The dipole moment μ_z of isobenzofuran from density matrices under an energy cap

Isobenzofuran, C₈H₆O, has the SMILES c1ccc2cocc2c1, whose order numbers its heavy atoms. It is held planar, with these (y, z) in Å and their images under y → −y: C1 (0.72, −1.87), C3 (−1.44, −0.70), C4 (−0.73, 0.54), C5 (−1.10, 1.86), O6 (0, 2.65). Hydrogens lie on the outer bisectors, with C–H = 1.09 Å. Ĥ is the Coulomb Hamiltonian of 8 of its 10 valence π electrons (54 electrons in all are frozen) in 8 orbitals: π₂² π₃² π₄² π₅² of Hartree–Fock (RHF) in 6-31G, and the 4 virtual π combinations closest to the STO-3G space. Its rounded integrals define a finite-basis problem, not the continuum one. Energies are in mEh, with totals counted from E(RHF) = −381.095 Eh. The Fock levels are π₂ −495 (16% each on C1 and C2), π₃ −389 (19% each on C3 and C9), π₄ −358 (20% each on C1 and C2), π₅ −269 (24% each on C5 and C7), π₆ 149, π₇ 270 (23% each on C1 and C2), π₈ 301 (16% each on C3 and C9) and π₉ 463 (19% each on C4 and C8). Percentages are uncertified weights of orbitals on atoms and, below, of vectors in excitations i → a of the RHF determinant (only the largest are listed).

ψ is the lowest of 900 ¹A₁ states (in C₂v), and A is the dipole moment μ_z, Σqz over all charges q, about the centre of nuclear charge (in D). Operators are projected on these states. Enclose ⟨A⟩ in ψ by semidefinite programs over the 580 elements of the one- and two-electron density matrices, given the electron number N, the spin S and an upper bound U on the energy. Bounds are rounded outwards. Widths are taken from the printed bounds; other table entries, intermediate steps and diagnostics use unrounded values.

The one-electron matrix of A has the rounded eigenvalues −8.82, −7.67, −2.27, −1.35, 4.53, 4.73, 10.26, 10.29, and the frozen electrons add −10.66. Filling the unrounded ones from either end with 4 pairs gives A₋ = −50.9 ≤ A ≤ A₊ = 49. Shell by shell, RHF gives −10.660 (frozen electrons) + 2×3.029 (π₂) + 2×0.419 (π₃) + 2×1.706 (π₄) − 2×0.489 (π₅) ≈ −1.33. Every state has ⟨O†O⟩ ≥ 0 for O ~ aa (D), a†a† (Q) and a†a (G), and ⟨O†O + OO†⟩ ≥ 0 for aaa (T1) and a†aa (T2). For O ~ a†a that keep its spin and spatial symmetry, the eigenstate ψ also obeys 12 Brillouin equations ⟨[Ĥ, O]⟩ = 0 (B) and, being the lowest, stability, ⟨[O†, [Ĥ, O]]⟩ ≥ 0 (St). So ⟨A⟩ lies between the extremes of A over all density matrices that pass these tests and have ⟨Ĥ⟩ ≤ U; no gap is needed. With U = −95.51, from full CI, verified dual solutions give these intervals, whose widths are in units of 0.262, the distance from RHF's −1.329 to the uncertified true −1.591:
conditions | largest block | seconds | energy ≥ | ⟨A⟩ | width
D and occupations ≤ 2 | 20 | 0.75 | −2024 | [−44.0, 44.4] | 340
DQ | 20 | 0.82 | −797 | [−14.3, 11.9] | 100
DQG | 32 | 2.1 | −113 | [−4.7, 1.6] | 24
DQG + B | 32 | 1.5 | −113 | [−2.8, −0.3] | 9.5
DQG + T1 + T2 | 256 | 76 | −96.15 | [−2.2, −0.9] | 5.0
DQG + T1 + T2 + B | 256 | 64 | −96.15 | [−1.77, −1.41] | 1.4

B removes 60% of the DQG width. It cannot raise the energy bound, since the relaxed set is closed under orbital rotations. T1 and T2 take the distance from that bound to U from 17.49 to 0.64, for which a square-root law predicts a width of 6.3×√(0.64/17.49) ≈ 1.2; it is 1.3. Keeping occupations between 0 and 2, DQG + B gives [−3.4, 0.7] without D, [−3.3, 0.2] without Q and [−12.2, 10.2] without G.

On states of this N and S, with the squares O†O sorted by O's spin, the DQG certificates read, with rounded multipliers, A + 4.7 ⪰ 0.0938(U − Ĥ) + squares, whose mean in ψ includes 51% from singlet G, 19% from triplet G and 14% from singlet D; and 1.6 − A ⪰ 0.0948(U − Ĥ) + squares, whose mean in ψ includes 49% from singlet G, 19% from triplet G and 12% from singlet D. DQG's extreme one-electron density matrices (uncertified) differ most in:
element | of A | at the minimum | in ψ | at the maximum
π₄–π₆ | 4.69 | −0.171 | −0.035 | 0.159
π₅–π₇ | 4.42 | −0.141 | 0.017 | 0.137
π₅–π₉ | 0.46 | −0.034 | 0.001 | −0.003
π₆ | −0.04 | 0.163 | 0.121 | 0.141
The minimum has |⟨[Ĥ, O]⟩| = 190 for the rotation of π₄ into π₆, and a violated doublet T2 condition, led by a†(π₇) a(π₈) a(π₅). The maximum has |⟨[Ĥ, O]⟩| = 180 for the rotation of π₅ into π₇, and a violated doublet T2 condition, led by a†(π₈) a(π₈) a(π₅).

Looser caps give these intervals, beside the extremes over genuine states under the same cap:
cap U | all ¹A₁ states (uncertified) | DQG | DQG + B | DQG + B + St
none | – | [A₋, 49.0] | [−49.5, 47.8] | [−24.7, 22.6]
0 (RHF) | [−9.1, 6.0] | [−9.9, 6.9] | [−5.7, 2.7] | [−5.7, 2.7]
−87.2 (CISD) | [−3.7, 0.6] | [−5.4, 2.3] | [−3.1, 0.0] | [−3.1, 0.0]
−95.51 (full CI) | [−1.67, −1.51] | [−4.7, 1.6] | [−2.8, −0.3] | [−2.8, −0.3]

Under the RHF and CISD caps, DQG + B gives a narrower interval than perfect knowledge of which density matrices belong to states would. With no cap, B and St leave 47% of DQG's interval, and B alone 97%. The RHF value, −1.329, is first excluded by DQG + T1 + T2 + B, and that proves that correlation in this space lowers ⟨A⟩ by 0.08 to 0.45 D. ⟨A⟩ is negative, as DQG + B is the first to prove.